Is there a complete gap above band 1 of a rectangular lattice with plane group p2mm?

An atom in the infinite continuum has H = −∇² + V with

V = −0.6 cos y − 0.5 cos x cos 2y.

The coordinates are the phases bᵢ·r of the cell's reciprocal basis, so ∇² = ∂x² + 0.5∂y², with energies in units of ħ²b₁²/2m. Reciprocal vectors G = (h, j) have integer entries, and |G|² = h² + 0.5j². Bound Δ = min E₂(k) − max E₁(k), over the whole Brillouin zone of the primitive cell.

Bounds are rounded outwards (lower ones down, upper ones up), and squared distances are rounded up. Percentages and bounds on Δ come from the printed numbers, unless marked “before rounding” or “by slope”.

Term by term, V ≥ v = −(0.6×1 + 0.5×1) = −1.1. Treated as separate oscillators (uncertified), the wells give Δ ≈ 0.33.

well at (in units of π) | per primitive cell | V | curvatures κ | quanta √(2κ) | lowest level
(0, 0) | 1 | −1.10 | 0.500, 1.30 | 1.00, 1.61 | 0.21
(1, 0.40) | 2 | −0.59 | 0.410, 0.910 | 0.906, 1.35 | 0.54
(0, 1) | 1 | 0.10 | 0.500, 0.700 | 1.00, 1.18 | 1.19

Symmetry and time reversal leave 1/4 of the zone, a quadrilateral with corners Γ = (0, 0), Y = (0, 1/2), X = (1/2, 0) and S = (1/2, 1/2), where |k|² ≤ 3/8. Plane waves up to a cutoff give upper bounds. On the rest H(k) ≥ d(G) = (|G| − |k|max)² − 1.1. If every d exceeds 0.5, subtracting Σ V|G⟩⟨G|V/(d − 0.5) over them (Schur) gives a lower matrix, whose levels below 0.5 are lower bounds at every k. Where a coarse search puts the edges, the two matrices give:

G² up to | waves | least d | E₁ at S | E₂ at X
2 | 11 | (√3 − 0.612)² − 1.1 ≈ 0.2 | ≤ −0.0305, no lower bound | ≤ 0.0349, no lower bound
5.5 | 27 | (√6 − 0.612)² − 1.1 ≈ 2.3 | [−0.0769, −0.0704] | [0.0219, 0.0301]
11 | 51 | (√12 − 0.612)² − 1.1 ≈ 7.0 | [−0.073558, −0.073457] | [0.0263343, 0.0263398]
22 | 101 | (√24 − 0.612)² − 1.1 ≈ 17.3 | [−0.0735329, −0.0735328] | [0.0263364, 0.0263365]

With 101 waves, the symmetry points and corners show that Δ ≤ 0.0264 + 0.0736 = 0.1:

k | levels for V = 0 | E₁ | E₂
Γ | 0, 1/2 (×2) | [−0.2778, −0.2777] | [0.4075, 0.4076]
Y | 1/8 (×2) | [−0.2680, −0.2679] | [0.2831, 0.2832]
X | 1/4 (×2) | [−0.0803, −0.0802] | [0.0263, 0.0264]
S | 3/8 (×4) | [−0.0736, −0.0735] | [0.0411, 0.0412]

In between, use that H(k) − |k|² is affine in k. Cut the domain into six cells and freeze the lowest state of each centre. Its energy is at least E₁ and convex in k, so the corners prove E₁ ≤ −0.0303:

corners | top Ritz value there
Γ, Y, (1/4, 1/4) | −0.2491, −0.2337, −0.2117
Γ, X, (1/4, 1/4) | −0.2709, −0.0340, −0.2009
(1/4, 1/4), Y, (1/4, 1/2) | −0.1972, −0.2624, −0.2036
(1/4, 1/4), (1/4, 1/2), S | −0.1960, −0.2026, −0.0303
(1/4, 1/4), X, (1/2, 1/4) | −0.1927, −0.0439, −0.0487
(1/4, 1/4), (1/2, 1/4), S | −0.1909, −0.0490, −0.0328

For E₂, cut the domain afresh, and in each cell add to the lower matrix a large multiple of the projector on the centre's lowest state. That has rank one, so the least eigenvalue μ is still at most E₂. For any point c, μ − |k − c|² is concave in k, so its least value at the corners bounds the whole cell. With rounded entries this gives E₂ ≥ −0.0131:

corners | μ there | c | squared distance to c | least difference
Γ, Y, S | 0.3619, 0.2685, −0.0063 | S | 0.3750, 0.2500, 0 | −0.0131
Γ, (1/4, 0), (1/4, 1/4) | 0.4048, 0.2823, 0.2874 | (0.25, 0.1) | 0.0675, 0.0050, 0.0113 | 0.2761
(1/4, 0), (3/8, 1/8), (1/4, 1/4) | 0.2823, 0.1220, 0.2883 | (3/8, 1/8) | 0.0235, 0, 0.0235 | 0.1220
(1/4, 0), X, (3/8, 1/8) | 0.2779, −0.0058, 0.1236 | X | 0.0625, 0, 0.0235 | −0.0058
(1/4, 1/4), X, (1/2, 1/4) | 0.2730, 0.0025, 0.0087 | (0.5, 0.1) | 0.0738, 0.0050, 0.0113 | −0.0026
(1/4, 1/4), (1/2, 1/4), S | 0.2691, 0.0095, 0.0164 | (0.5, 0.35) | 0.0675, 0.0050, 0.0113 | 0.0045

Conversely, E₁ ≥ −0.07353288 at S and E₂ ≤ 0.02633649 at X, so Δ ≤ 0.09986937. The slack is the distance to that, as a share of its size. Now bisect the worst cell repeatedly, each half keeping its parent's bound if that is better. Here the corner values and distances aren't rounded. For comparison, the last column uses only that √(E + 1.1) has slope at most 1 in k, with at least as many cells.

cells | max E₁ ≤ | min E₂ ≥ | Δ ≥ | slack | time | Δ ≥, by slope
2 + 2 | 0.0231 | −0.0354 | −0.0585 | 159% | 22 ms | −1.1354
6 + 6 | −0.0303 | −0.0064 | 0.0239 | 76% | 88 ms | −0.5793
24 + 24 | −0.0587 | 0.0152 | 0.0739 | 26% | 0.4 s | −0.1854
100 + 100 | −0.07328 | 0.02630 | 0.09958 | 0.29% | 1.5 s | 0.0163
400 + 400 | −0.07353286 | 0.02633648 | 0.09986934 | 3.0×10⁻⁵% | 6.3 s | 0.0739

So 0.09986934 ≤ Δ ≤ 0.09986937, and the gap is complete. Before rounding, the cutoff's uncertainty in the two levels behind the upper bound makes up 96% of this interval. Discarding the cells whose bounds rule them out puts the maximum within 0.00079 of S and the minimum within 0.00018 of X, up to symmetry, so the gap is indirect. The oscillator estimate is about 3.3 times the gap.

The same proof at other depths gives:

V scaled by | max E₁ | min E₂ | Δ
0.25 | [0.2885, 0.2887] | [0.1924, 0.1925] | [−0.0963, −0.0960]
0.5 | [0.1823, 0.1826] | [0.1759, 0.1763] | [−0.0067, −0.0060]
0.75 | [0.0605, 0.0606] | [0.1060, 0.1063] | [0.0454, 0.0458]
1 | [−0.07353288, −0.07353286] | [0.02633648, 0.02633649] | [0.09986934, 0.09986937]

The gap opens between 0.5 and 0.75 times this depth.